Temple's bound for Li₃H₃¹¹⁺ as a piece of the face-centred cubic lattice

Nuclei 1–6, of charges 3, 1, 1, 3, 1, 3, are fixed at (0,0,2), (0,1,1), (1,1,0), (1,1,2), (2,1,1) and (2,2,2), in units of 1.2/√2. An electron in ℝ³, at distances r₁, …, r₆ from them, has H = −½Δ − 3/r₁ − 1/r₂ − 1/r₃ − 3/r₄ − 1/r₅ − 3/r₆ in atomic units. We enclose its ground energy E from a trial function's mean ⟨H⟩ and variance σ².

Bounds are rounded outwards (lower ones down, upper ones up), and gaps come from the printed numbers. Each basis's ⟨H⟩ and Eckart's numerator are rounded up, and ρ and Eckart's denominator down.

The point group C₂ makes the sites within {1,6} and {2,5} equivalent. The distances, which the sums use unrounded, are
site | to 1 | to 2 | to 3 | to 4 | to 5 | to 6 | others' charge/distance, summed | ⟨H⟩ in its 1s orbital
1 | 0 | 1.2 | 2.08 | 1.2 | 2.08 | 2.4 | 5.55 | −10.0
2 | 1.2 | 0 | 1.2 | 1.2 | 1.70 | 2.08 | 7.87 | −7.08
3 | 2.08 | 1.2 | 0 | 1.70 | 1.2 | 2.08 | 6.32 | −6.19
4 | 1.2 | 1.2 | 1.70 | 0 | 1.2 | 1.2 | 7.26 | −11.7

The ground state has no node, so the group leaves it unchanged, and all trial functions below are invariant too. If ρ is at most the next level of that symmetry, then ⟨(H−E)(H−ρ)⟩ ≥ 0, so E ≥ ⟨H⟩ − σ²/(ρ − ⟨H⟩) once ⟨H⟩ < ρ. Birman–Schwinger with N Sturmian shells on each of the 6 sites and a bounded tail certifies these floors under the first three such levels:
N | lowest | second | third | time
2 | −18.2 | −18.0 | −11.4 | 50 ms
4 | −12.9 | −11.8 | −8.25 | 70 ms
6 | −12.2 | −10.3 | −7.92 | 0.2 s
8 | −12.1 | −9.86 | −7.87 | 0.9 s
10 | −11.99 | −9.715 | −7.848 | 4.1 s
So take ρ = −9.72.

As a first trial function u, add up
2e^(−8rᵢ²) for i = 1,6;
3e^(−r₄²) + 10e^(−8r₄²).
With T = −½Δ and V = T − H, normalized u has ⟨T⟩ = 4.21, ⟨V⟩ = 15.73, ‖Tu‖² = 60.5, 2⟨Tu,Vu⟩ = 209.3 and ⟨V²⟩ = 310.9. So ⟨H⟩ is in [−11.52, −11.51] and σ² = ‖Hu‖² − ⟨H⟩² ≈ 60.5 − 209.3 + 310.9 − 132.6, from unrounded integrals, is at most 29.6, which gives E ≥ −11.52 − 29.6/1.79 ≥ −28.1.

Now give each site Gaussians with exponents 0.2×2.5ʲ, j = 0–31 for s, 1–10 for p, 1–6 for d and 2–4 for f, and keep their combinations of that symmetry; the interval integrals take 15 s. Temple uses the Ritz vector, and Lehmann's bound is Temple's maximized over the basis, which grows in j or in angular momentum, whichever gives the smaller σ². The split is the percentage of σ² within 0.04 of a site, from 0.04 to 0.4, and beyond 0.4 (uncertified).
basis | size | ⟨H⟩ | σ² ≤ | split | Temple | Lehmann | its gap/(−E)
s, j≤3 | 16 | −11.45 | 20.9 | 37/53/10 | −23.6 | −20.9 | 79%
s, j≤6 | 28 | −11.86 | 15.5 | 84/13/3 | −19.2 | −17.1 | 44%
s, j≤10 | 44 | −11.87 | 3.50 | 86/4/10 | −13.5 | −13.4 | 13%
s, j≤15 | 64 | −11.878 | 0.797 | 40/15/45 | −12.25 | −12.22 | 2.9%
sp, j≤15 | 144 | −11.922 | 0.433 | 71/7/22 | −12.12 | −12.11 | 1.6%
sp, j≤20 | 164 | −11.9222 | 0.165 | 25/19/56 | −11.998 | −11.982 | 0.50%
spd, j≤20 | 260 | −11.9281 | 0.0365 | 88/3/9 | −11.945 | −11.944 | 0.13%
spd, j≤25 | 280 | −11.92811 | 0.00800 | 46/15/39 | −11.9318 | −11.9310 | 0.024%
spdf, j≤25 | 340 | −11.92819 | 0.00455 | 73/8/19 | −11.9303 | −11.9301 | 0.016%
spdf, j≤31 | 364 | −11.928195 | 0.00162 | 24/23/53 | −11.92893 | −11.92869 | 0.0041%
In the last row Temple's bound is 0.00162/2.21 ≈ 0.00073 under ⟨H⟩, and beats the Sturmian floor −11.99.

Raising the top exponent from 1.8×10⁷ to 1.8×10⁹ divides σ² by 4.6 and lifts Temple's bound by 0.013, while the unrounded ⟨H⟩ moves by less than 10⁻⁹. A missing cusp costs variance in proportion to (charge × ψ)² at the site. The best ψ has |ψ| = 0.66 at {1,6}, |ψ| = 0.14 at {2,5}, |ψ| = 0.025 at {3} and |ψ| = 2.7 at {4}, which, counting every site, predicts shares of 11%, <1%, <1% and 89%; within 0.04 of the sites, the row spd, j≤20 has 11%, <1%, <1% and 89%.

Leaving out some of the 364 functions moves the two unrounded bounds as follows:
left out | ⟨H⟩ rises by | Lehmann falls by
j>10 | 5.9×10⁻⁵ | 1.1
exponents up to 0.5 | 2.0×10⁻⁵ | 0.00011
p | 0.0045 | 0.039
d | 0.0045 | 0.030
f | 7.7×10⁻⁵ | 0.00098
those on {1,6} | 0.066 | 0.049
those on {2,5} | 0.0013 | 0.015
those on {3} | 2.0×10⁻⁵ | 0.00029
those on {4} | 0.60 | 0.59

The second level's floor from N = 2, −18.0, is under E itself and can't serve as ρ. With ρ = −11.8 from N = 4, Temple's last gap would be 0.013 in place of 0.00073. Ignoring symmetry, ρ couldn't exceed the first excited level, about −10.22 (uncertified), which would widen the gap at least 1.2-fold. Lehmann's method with two levels under ρ = −7.85 gives E ≥ −11.92846. Its floor for the second level of this symmetry, with the second Ritz value, puts that level in [−9.55579, −9.55547], which is [2.37240, 2.37299] above E. By Eckart's inequality, at most (⟨H⟩ − E)/(ρ − E) ≤ 0.00027/2.20 ≤ 0.00013 of the last Ritz vector's squared norm lies outside the true state. Altogether −11.92846 ≤ E ≤ −11.928195.